Is there a gap in a chain of 3 species with biased exchange?

Each site of an infinite chain has the states |0⟩, |1⟩, |2⟩, and H = Σhᵢ, where hᵢ acts on 2 consecutive sites as P₁ + 3P₂ + 3P₃, with orthogonal projectors on
P₁: 2|01⟩ − 3|10⟩
P₂: |02⟩ − 4|20⟩
P₃: 2|12⟩ − |21⟩
Bound Δ, the infimum of the positive spectrum over all finite defects and domain walls between zero-energy states.

All bounds are rounded outwards (lower ones down, upper ones up). The percentage width comes from the printed bounds, as does the factor after “at least”, which is rounded down.

The moves conserve the counts N(1) and N(2). Up to period 3, the repeating patterns on which no term acts are 0, 1 and 2.

Upper bounds. H maps a finite defect in such patterns only to other shapes and positions of it, and any positive level among these is at least Δ (z is the Bloch phase per step, tried at ±1). A search of hundreds of defects for low levels gave these examples:
- …000 2 000… only hops, in steps of 1. On it 17H = 51 − 12z − 12z⁻¹. At z = 1 this is 27/17.
- …111 2 111… only hops, in steps of 1. On it 5H = 15 − 6z − 6z⁻¹. At z = 1 this is 3/5.
- …000 1 000… only hops, in steps of 1. On it 13H = 13 − 6z − 6z⁻¹. At z = 1 this is 1/13.

On 3 sites, h₁+h₂ splits the strings on which it acts into connected classes:
001 010 100 (and 1 more with this spectrum): [[4,−6,0], [−6,13,−6], [0,−6,9]]/13, eigenvalues 0, 7/13, 19/13
002 020 200 (and 1 more with this spectrum): [[3,−12,0], [−12,51,−12], [0,−12,48]]/17, eigenvalues 0, 39/17, 63/17
012 021 102 120 201 210: [[2992,−1326,−510,0,0,0], [−1326,858,0,0,−780,0], [−510,0,960,−780,0,0], [0,0,−780,5772,0,−1326], [0,−780,0,0,3460,−510], [0,0,0,−1326,−510,1428]]/1105, eigenvalues 0, 0.666, 0.972, 3.08, 3.62, …
112 121 211 (and 1 more with this spectrum): [[12,−6,0], [−6,15,−6], [0,−6,3]]/5, eigenvalues 0, 9/5, 21/5

A short certificate, checked exactly, is M = 0.45{h₁,h₂} + 0.55{h₂,h₃} + {h₁,h₃} + ΣᵢΣ_P aᵢ(P) g(P) Pᵢ ≥ 0, where h = Σg(P) P:
projector | g | a₁, a₂, a₃ | g − Σa
P₁ | 1 | 0.19, 0.5, 0.27 | 0.04
P₂ | 3 | 0.7, 1.6, 0.66 | 0.04
P₃ | 3 | 0.8, 1.2, 0.96 | 0.04
The anticommutators have total weight 1 at each distance up to 2, as in H², and farther terms commute and have products ≥ 0. So the translates of M add up to at most H² − 0.04H, and Δ ≥ 0.04.

Lower bounds. Let εₘ be the least nonzero level of m consecutive terms with open ends. Terms more than 1 apart commute, so their products are ≥ 0, and ‖h‖ ≤ 3. Squaring the block and adding its translates, as Knabe did, then gives Δ ≥ (mεₘ − 3)/(m − 1), which no length below makes positive. More flexibly, a semidefinite program makes Σᵢⱼhᵢhⱼ/(m − |i − j|) − γΣhᵢ/m + Y⊗1 − 1⊗Y ≥ 0 on the block, where Y acts on the excited states of m − 1 terms, within each class of strings that they connect. Over all translates Y cancels and only distant products are missing, so H² ≥ γH and Δ ≥ γ.
m | largest matrix | εₘ ≥ | in the class of | unknowns in Y | γ | seconds
2 | 6 | 7/13 | 001 | 3 | fails (≈ −0.15) | 0.02
3 | 12 | 0.3472 | 0001 | 33 | 0.0769230 | 0.09
4 | 30 | 0.2532 | 00001 | – | not run | 0.03
5 | 90 | 0.2005 | 000001 | – | not run | 0.06
6 | 210 | 0.1683 | 0000001 | – | not run | 0.3

What mattered at m = 3. Each version of that inequality is limited by a worst block state (uncertified), whose products at distance 0, 1, … add up to about the best γ, in units of its energy. With Y = 0 it has 17, 53, 30% of its energy on successive terms, whereas Y forces equal shares.
version | % of its energy in the leading parts of h | products by distance | γ
Y = 0 | P₁: 57, P₂: 28, P₃: 15 | 1.871, −2.006, 0.009 | none
no products beyond distance 1 | P₁: 100 | 1.0000, −0.9231 | 0.0769230
full | P₁: 100 | 1.0000, −0.9231, ≈0 | 0.0769230

So 0.0769230 ≤ Δ ≤ 1/13, a width of under 0.001% of the upper bound. The level ε₆ exceeds Δ by a factor of at least 2.1.